Contact forces on a line: energy bounds for AAB, AAC and AABC with masses 1 : 3 : 1

Particles on a continuous line, at zero total momentum, have H = Σpᵢ²/2mᵢ − Σgᵢⱼ δ(xᵢ − xⱼ), with ħ = 1, masses m_A = 1, m_B = 3 and m_C = 1, and couplings g_AA = 0, g_AB = 1, g_AC = 1 and g_BC = 0. Like particles are bosons. Bound the bottom E of the spectrum of AAB, AAC and AABC, and test its stability.

Bounds given as decimals are rounded outwards (lower ones down, upper ones up), and decimal values of ε down. Percentages come from the printed numbers.

Pairs. If the kinetic energy is shared out as Σaᵢⱼpᵢⱼ², with pᵢⱼ conjugate to xᵢ − xⱼ, each attractive pair contributes at least −g²/4a. With μ the reduced mass, the naive a = 1/[2μ(N − 1)], for N particles, drops the pairs' overall motion, and Hall and Post's a = (mᵢ + mⱼ)/(2μΣm) does not. Their optimized version also mixes spectators' momenta into each pᵢⱼ (particles are numbered alphabetically). Percentages are gaps to the best upper bound, relative to its size.
For AAB, the attractive pairs AB get a = 1/3 and E ≥ 2 × (−3/4) = −3/2 (98%), or a = 8/15 and E ≥ 2 × (−15/32) = −15/16 (24%). With p₁₃ = (p₁ − p₃)/2 − (22/59)p₂, the shares can be a = 0.65596, rounded down, and E ≥ −0.7623 (0.85%).
For AAC, the attractive pairs AC get a = 1/2 and E ≥ 2 × (−1/2) = −1 (93%), or a = 2/3 and E ≥ 2 × (−3/8) = −3/4 (44%). With p₁₃ = (p₁ − p₃)/2 − (19/82)p₂, the shares can be a = 0.9325, rounded down, and E ≥ −0.5362 (3.3%).
For AABC, the attractive pairs AB and AC get a = (2/9, 1/3) and E ≥ 2 × (−9/8) + 2 × (−3/4) = −15/4 (144%), or a = (4/9, 1/3) and E ≥ 2 × (−9/16) + 2 × (−3/4) = −21/8 (71%). With p₁₃ = (p₁ − p₃)/2 − (73/260)p₂ − (11/130)p₄ and p₁₄ = (p₁ − p₄)/2 − (4/195)p₂ + (43/390)p₃, the shares can be a = (0.5312, 0.6485), rounded down, and E ≥ −1.713 (12%).

Orderings. Cut space into the orderings of the particles, and split each contact's g into shares y and y′ for the two orderings that meet there. In one ordering, give the particles numbers u that step up by y from left to right. Completing the squares |∂ᵢΨ + 2mᵢuᵢΨ|², with Σmu shifted to 0, absorbs those shares and leaves the energy ε = −2[Σmu² − (Σmu)²/Σm], so E ≥ min ε. One choice is y = g/2. Another is Barta's, 2mᵢuᵢ = −∂ᵢ ln ψ for ψ = exp(−Σκᵢⱼ|xᵢ − xⱼ|) with κ = μg, and then ε is ψ's local energy. Mirror images are counted together.
For AAB, κ = 0 (AA) and 3/4 (AB).
ordering | ε for y = g/2 | 2mu from ψ | its ε
AAB | −3/5 | −3/4, −3/4, 3/2 | −15/16
ABA | −1 | −3/4, 0, 3/4 | −9/16
Halving is limited by ABA, where u = (0, 1/2, 1) and E ≥ −2[7/4 − (5/2)²/5] = −1 (32%). Barta's choice is limited by AAB, and gives E ≥ −15/16 (24%).
For AAC, κ = 0 (AA) and 1/2 (AC).
ordering | ε for y = g/2 | 2mu from ψ | its ε
AAC | −1/3 | −1/2, −1/2, 1 | −3/4
ACA | −1 | −1/2, 0, 1/2 | −1/4
Halving is limited by ACA, where u = (0, 1/2, 1) and E ≥ −2[5/4 − (3/2)²/3] = −1 (93%). Barta's choice is limited by AAC, and gives E ≥ −3/4 (44%).
For AABC, κ = 0 (AA), 3/4 (AB), 1/2 (AC) and 0 (BC).
ordering | ε for y = g/2 | 2mu from ψ | its ε
AABC | −2/3 | −5/4, −5/4, 3/2, 1 | −39/16
AACB | −2/3 | −5/4, −5/4, 1, 3/2 | −39/16
ABAC | −8/3 | −5/4, 0, 1/4, 1 | −21/16
ABCA | −1 | −5/4, 0, 0, 5/4 | −25/16
ACAB | −4 | −5/4, 0, −1/4, 3/2 | −19/16
BAAC | −5/3 | −3/2, 1/4, 1/4, 1 | −15/16
Halving is limited by ACAB, where u = (0, 1/2, 1, 3/2) and E ≥ −2[8 − 6²/6] = −4 (161%). Barta's choice is limited by AABC, and gives E ≥ −39/16 (59%).

Best shares. Maximizing min ε, with y + y′ ≥ g at each contact, is a convex problem, whose solution is rounded here. The last column compares its multipliers with the orderings' probabilities in the best one-term trial state, each rounded so that they add up to 1. For AAB:
ordering | y | ε | probability
AAB | 0, 0.564 | −0.7635 | 0.564 / 0.530
ABA | 0.436, 0.436 | −0.7604 | 0.436 / 0.470
So E ≥ −0.7635, and with six decimals in y, E ≥ −0.7622 (0.83%, 0.05 s).
For AAC:
ordering | y | ε | probability
AAC | 0, 0.634 | −0.5360 | 0.634 / 0.558
ACA | 0.366, 0.366 | −0.5359 | 0.366 / 0.442
So E ≥ −0.5360, and with six decimals in y, E ≥ −0.5359 (3.2%, 0.01 s).
For AABC:
ordering | y | ε | probability
AABC | 0, 0.703, 0.191 | −1.558 | 0.180 / 0.143
AACB | 0, 0.895, −0.191 | −1.562 | 0.116 / 0.092
ABAC | 0.534, 0.297, 0.364 | −1.561 | 0.221 / 0.234
ABCA | 0.613, 0, 0.636 | −1.561 | 0.206 / 0.215
ACAB | 0.491, 0.105, 0.387 | −1.561 | 0.137 / 0.151
BAAC | 0.466, 0, 0.509 | −1.558 | 0.140 / 0.165
So E ≥ −1.562, and with six decimals in y, E ≥ −1.560 (1.7%, 0.03 s).

Upper bounds. The state exp(−Σ c × gap between neighbours) is continuous if each rate c depends only on the two groups that the gap separates, and an ordering then has weight Π1/c, as does its mirror image.
For AAB, ψ has c = 3/4 (A|AB) and 3/2 (B|AA), and the weighted mean of its ε gives E ≤ −3/4. Rates (0.79, 1.4) give −0.7540, and a sum of six such terms gives −0.7559 (0.1 s).
For AAC, ψ has c = 1/2 (A|AC) and 1 (C|AA), and the weighted mean of its ε gives E ≤ −1/2. Rates (0.58, 0.92) give −0.5153, and a sum of six such terms gives −0.5193 (0.2 s).
For AABC, ψ has c = 5/4 (A|ABC), 3/2 (B|AAC), 1 (C|AAB), 5/2 (AA|BC) and 5/4 (AB|AC), and the weighted mean of its ε gives E ≤ −1.491. Rates (1.2, 1.7, 1.1, 2.3, 1.4) give −1.519, and a sum of six such terms gives −1.534 (4.8 s).

Result. The same method bounds the fragments, whose energies are the break-up thresholds. For AAB, −0.7622 ≤ E ≤ −0.7559. The thresholds obey E(AB) ≥ −3/8 and E(AA) ≥ 0, so AAB is stable by at least 0.38. For AAC, −0.5359 ≤ E ≤ −0.5193. The thresholds obey E(AC) ≥ −1/4 and E(AA) ≥ 0, so AAC is stable by at least 0.26. For AABC, −1.560 ≤ E ≤ −1.534. The thresholds obey E(AAB) ≥ −0.763, E(ABC) ≥ −0.696, E(AC) + E(AB) ≥ −0.625 and E(AAC) ≥ −0.536, and the rest are no lower than the last, so AABC is stable by at least 0.77.